Ground-state conditions on ⟨ZZ⟩ for the transverse-field Ising ferromagnet on the diamond lattice, h = 1.2

Spins 1/2 with Pauli matrices X, Y, Z sit on the infinite diamond lattice. Its 3D cell has two sites (A1, A2), and A2(1,0,0) is A2 shifted by (1,0,0) cells. Each cell's four bonds are equivalent, with J = −1: A1–A2, A1–A2(1,0,0), A1–A2(0,1,0), A1–A2(0,0,−1).
H = Σ J ZᵢZⱼ − h Σ Xᵢ counts each bond once, with h = 1.2. Bound z, the mean of ⟨ZZ⟩ over the bonds, from both sides, for every periodic state that has the least energy per site, e.

Bounds and ranges are rounded outwards (lower ends down, upper ends up). Widths and percentages come from the printed numbers.

Let z be the mean of ⟨ZZ⟩ over the bonds and x that of ⟨X⟩ over the sites. Then e = −2z − 1.2 x. A ground state is stationary, ⟨[H, O]⟩ = 0 for any local O. It is also stable, ⟨P†[H, P]⟩ ≥ 0, as no local operator P can lower its energy (Bratteli–Kishimoto–Robinson). Both conditions are linear in the state, so they survive averaging over symmetries.

Call A1 site 0 and its neighbours A2, A2(1,0,0), A2(0,1,0), A2(0,0,−1) sites 1 to 4. Then
  [H, Z₀]/2i = 1.2 Y₀
  [H, Y₀]/2i = −1.2 Z₀ + X₀Z₁ + X₀Z₂ + X₀Z₃ + X₀Z₄
For P = aZ₀ + ibY₀, stability reads a²(1.2 x) + 2ab(1.2) + b²(1.2 x + 4z) ≥ 0 for all real a and b. So x > 0 and, since |⟨ZZ⟩| ≤ 1, the determinant gives 1.2 x² + 4x ≥ 1.2. That alone proves x ≥ 0.276.
Stationarity of Y₀Z₁, with equivalent strings merged, is
  x + 1.2 ⟨Y₀Y₁⟩ − 1.2 z + 3⟨X₀Z₁Z₂⟩ = 0.

Any state bounds e from above. These repeat a unit along the given cell vectors, perhaps with commuting or disjoint gates on top, so that interval arithmetic can evaluate them on the infinite lattice.
optimized unit | repeated by | e ≤
two unentangled spins | (1,0,0) (0,1,0) (0,0,1) | −2.18 + 10⁻⁶
two spins with 4 commuting gates exp(−iθSᶻSᶻ), one a bond, in local axes | (1,0,0) (0,1,0) (0,0,1) | −2.1813
one 16-site cluster | (2,−1,0) (1,0,2) (0,2,0) | −2.1808
one 14-site cluster joined by three 4-site and one 2-site gate | (2,−1,0) (1,0,2) (0,2,1) | −2.1813

The matrix ⟨P†Q⟩ over any list of operators is positive semidefinite in every state. A ground state averaged over symmetries keeps its energy, so entries can be equated under translations and 48 point operations, and many vanish or coincide by spin symmetries and time reversal. Optimizing over the remaining entries, or moments, is a semidefinite program, whose dual certificate is verified in interval arithmetic. The list is centred on A1, with 1 included, and reach is the sum of an operator's sites' distances from the centre, in bonds. This positivity uses X, Y, Z to reach 3 (123); H's own bond strings to reach 3 (16); other Pauli strings on bonds to reach 3 (128); products of spins two steps apart to reach 2 (162). Stability uses X, Y, Z to reach 3 (123); bond strings to reach 1 (36). The equations come from those short products O of two listed operators whose commutator needs no new moment. Each row minimizes and maximizes z, and also e where no trial energy is assumed.
row | constraints | moments | equations | z | width, of the possible 2 | e | seconds for z
1 | positivity, and e at most the unentangled state's | 537 | 0 | 0.886 to 0.926 | 2.0% | ≥ −2.1819 | 3
2 | positivity, and e at most the best trial state's | 537 | 0 | 0.896 to 0.918 | 1.1% | ≥ −2.1819 | 3
3 | positivity and stationarity, with no trial state | 537 | 24 | −0.911 to 0.911 | 91% | −2.1819 to 2.1819 | 2
4 | row 3, and stability for P on one site | 537 | 24 | 0.139 to 0.910 | 39% | −2.1819 to −1.2322 | 3
5 | row 3, and stability for sums of one-site operators | 564 | 35 | 0.246 to 0.909 | 33% | −2.1819 to −1.3463 | 3
6 | row 5, with bond strings in those sums | 648 | 59 | 0.325 to 0.908 | 29% | −2.1819 to −1.5038 | 4
7 | row 6 without stationarity | 648 | 0 | 0.301 to 0.909 | 30% | −2.1819 to −1.4739 | 3
8 | row 6, and e at most the best trial state's | 648 | 59 | 0.905 to 0.908 | 0.15% | ≥ −2.1819 | 4
9 | row 8 with longer lists | 1610 | 136 | 0.906 to 0.908 | 0.10% | ≥ −2.1816 | 22

Row 9 takes X, Y, Z to reach 4 (249); H's own bond strings to reach 5 (52); three-spin products to reach 2 (162) for positivity and X, Y, Z to reach 4 (249) for stability. The trial energy alone (row 2) leaves a window of 0.022, stability and stationarity alone (row 6) leave 0.583, and together (row 8) they leave 0.003. With no wavefunction at all, the conditions prove e ≤ −1.5038, which is weaker than even the unentangled state.

The rows' certificates aren't printed. Row 9 gives the best lower bound on e, and a trial state the best upper one. So −2.1816 ≤ e ≤ −2.1813. Quantum Monte Carlo on 1024 sites at temperature 1/10 gives an uncertified −2.1816 ± 0.0004.
The result is 0.906 ≤ z ≤ 0.908, from row 9. The unentangled state has 0.910, which is ruled out, and the best trial state has 0.908. Row 8 also bounds other symmetry-averaged means:
mean | proved range
x | 0.304 to 0.309
ZZ on A1–A1(1,0,0) (2 steps apart) | 0.903 to 0.907
ZZ on A1–A2(1,1,0) (3 steps apart) | 0.903 to 0.907
ZZ on A1–A2(−1,0,0) (3 steps apart) | 0.902 to 0.907
ZZ on A1–A1(1,1,1) (4 steps apart) | 0.902 to 0.908
ZZ on A1–A1(1,1,0) (4 steps apart) | 0.902 to 0.907

At other fields, row 6 needs no trial state to give:
h | z | e | width of e's range, relative to its lower end
0.45 | 0.278 to 0.988 | −2.0254 to −0.7781 | 62%
0.7 | 0.312 to 0.970 | −2.0615 to −1.0335 | 50%
0.95 | 0.325 to 0.943 | −2.1136 to −1.2723 | 40%
1.45 | 0.314 to 0.865 | −2.2669 to −1.7323 | 24%
1.7 | 0.295 to 0.811 | −2.3690 to −1.9603 | 17%
2.2 | 0.247 to 0.674 | −2.6269 to −2.4193 | 7.9%